Freezing one spin at a time: a lower bound for an open chain of 15 sites in the attractive Hubbard model

The 15 sites have one orbital each, and the 14 bonds are 1–2–…–15. The Hamiltonian is H = −t Σ hᵢⱼ + U Σ nᵢ↑nᵢ↓, where hᵢⱼ = Σσ (c†ᵢσ cⱼσ + h.c.) hops along a bond. Here t = 1 and U = −2, so energies are in units of t.

We bound E₀, the lowest energy of this finite lattice model with eight electrons, from below using only 15×15 matrices.

Bounds are rounded outwards (lower ones down, upper ones up), unless marked “about”. Gaps and percentages come from the printed numbers.

The one-electron levels are ±1.962, ±1.848, ±1.663, ±1.414, ±1.111, ±0.765, ±0.390 and 0, so eight free electrons close a shell below a gap of 0.303. Minimizing the one-body part and the interaction separately gives about −21.77. From above, the best determinant found gives −16.102 and a matrix-product state of bond dimension 200 gives E₀ ≤ −16.911, a correlation energy of 0.809.

Every multiplet has a state with four electrons of each spin. Write H = H↑ + H↓, where H↑ has the up spins' one-body terms and half of the interaction. The down electrons don't move in H↑ (a Falicov–Kimball model), so its minimum is found by freezing them on four sites, lowering those by 1, and filling the lowest four levels. H↓ has the same minimum. There are 1,365 patterns, in 693 symmetry classes, and all were bounded in interval arithmetic in 0.03 s. These are the lowest eight and the highest two. A bond is cut if just one of its ends holds a frozen electron.

frozen on | equivalent patterns | bonds cut | moving electrons there | energy ≥
{3, 6, 10, 13} | 1 | 8 | 2.21 | −8.6318
{3, 6, 9, 13} | 2 | 8 | 2.22 | −8.6261
{2, 6, 10, 13} | 2 | 8 | 2.20 | −8.6189
{2, 6, 9, 13} | 2 | 8 | 2.20 | −8.6186
{2, 5, 9, 13} | 2 | 8 | 2.22 | −8.6076
{2, 6, 10, 14} | 1 | 8 | 2.20 | −8.6053
{2, 7, 10, 13} | 2 | 8 | 2.20 | −8.5909
{3, 6, 9, 12} | 2 | 8 | 2.23 | −8.5884
{1, 4, 12, 15} | 1 | 6 | 1.71 | −8.0324
{1, 3, 13, 15} | 1 | 6 | 1.44 | −8.0306

With {3, 6, 10, 13} frozen, the filled levels are −2.348, −2.279, −2.067 and −1.938, and the next is −1.168. No pattern cuts more than its eight bonds. Before rounding, the filled levels add up to the table's first energy, so E₀ ≥ 2×(−8.6318) = −17.2636. That closes 93% of the distance from −21.77 to the upper bound and leaves 44% of the correlation energy.

Nothing yet makes the frozen and the moving electrons share one density, as the two spins do at Sᶻ = 0 in any multiplet. Adding Σ wᵢ(nᵢ↑ − nᵢ↓) to H↑ and subtracting it from H↓ leaves H unchanged, and keeps the halves mirror images. A moving electron now pays wᵢ and a frozen one −wᵢ. The table gives mean densities per spin and site for the pattern above, each rounded on its own, and tuned values of w, with w₁ = 0.

equivalent sites | frozen | moving | trial state | w
1, 15 | 0 | 0.05 | 0.08 | 0
2, 14 | 0 | 0.21 | 0.31 | −0.23
3, 13 | 1 | 0.56 | 0.37 | −0.25
4, 12 | 0 | 0.19 | 0.24 | −0.19
5, 11 | 0 | 0.19 | 0.24 | −0.13
6, 10 | 1 | 0.55 | 0.34 | −0.14
7, 9 | 0 | 0.21 | 0.30 | −0.12
8 | 0 | 0.11 | 0.23 | −0.1

lowest patterns now | bonds cut | filled levels' sum ≥ | Σw over the pattern | energy ≥
{3, 6, 9, 13} | 8 | −9.3272 | −0.76 | −8.5672
{2, 5, 8, 9} | 6 | −9.1448 | −0.58 | −8.5648
{2, 5, 9, 12} | 8 | −9.2347 | −0.67 | −8.5647
{1, 2, 5, 8} | 5 | −9.0241 | −0.46 | −8.5641
{3, 6, 10, 13} | 8 | −9.3437 | −0.78 | −8.5637
{3, 6, 9, 12} | 8 | −9.2632 | −0.7 | −8.5632

So E₀ ≥ 2×(−8.5672) = −17.1344, and the gap shrinks by 37%, to 28% of the correlation energy. For other U and electron numbers N the same steps give:

U | N | a lowest pattern at w = 0 | bonds cut | E₀ ≥ | with tuned w | E₀ ≤ (determinant)
−4 | 8 | {3, 6, 10, 13} | 8 | −22.465 | −22.343 | −20.119
0.5 | 8 | {1, 4, 8, 15} | 6 | −13.434 | −13.289 | −13.213
2 | 8 | {1, 2, 14, 15} | 2 | −12.824 | −12.456 | −11.577
4 | 8 | {1, 2, 14, 15} | 2 | −12.557 | −12.061 | −10.025
8 | 8 | {1, 2, 14, 15} | 2 | −12.380 | −11.892 | −9.153
16 | 8 | {1, 2, 14, 15} | 2 | −12.276 | −11.807 | −9.153
−2 | 2 | {8} | 2 | −4.472 | −4.457 | −4.171
−2 | 4 | {5, 11} | 4 | −8.915 | −8.874 | −8.312
−2 | 6 | {3, 8, 13} | 6 | −13.220 | −13.139 | −12.328
−2 | 10 | {2, 5, 8, 11, 14} | 10 | −21.010 | −20.753 | −19.538
−2 | 12 | {2, 4, 7, 9, 12, 14} | 12 | −24.138 | −23.851 | −22.540
−2 | 14 | {2, 4, 6, 8, 10, 12, 14} | 14 | −26.884 | −26.578 | −25.083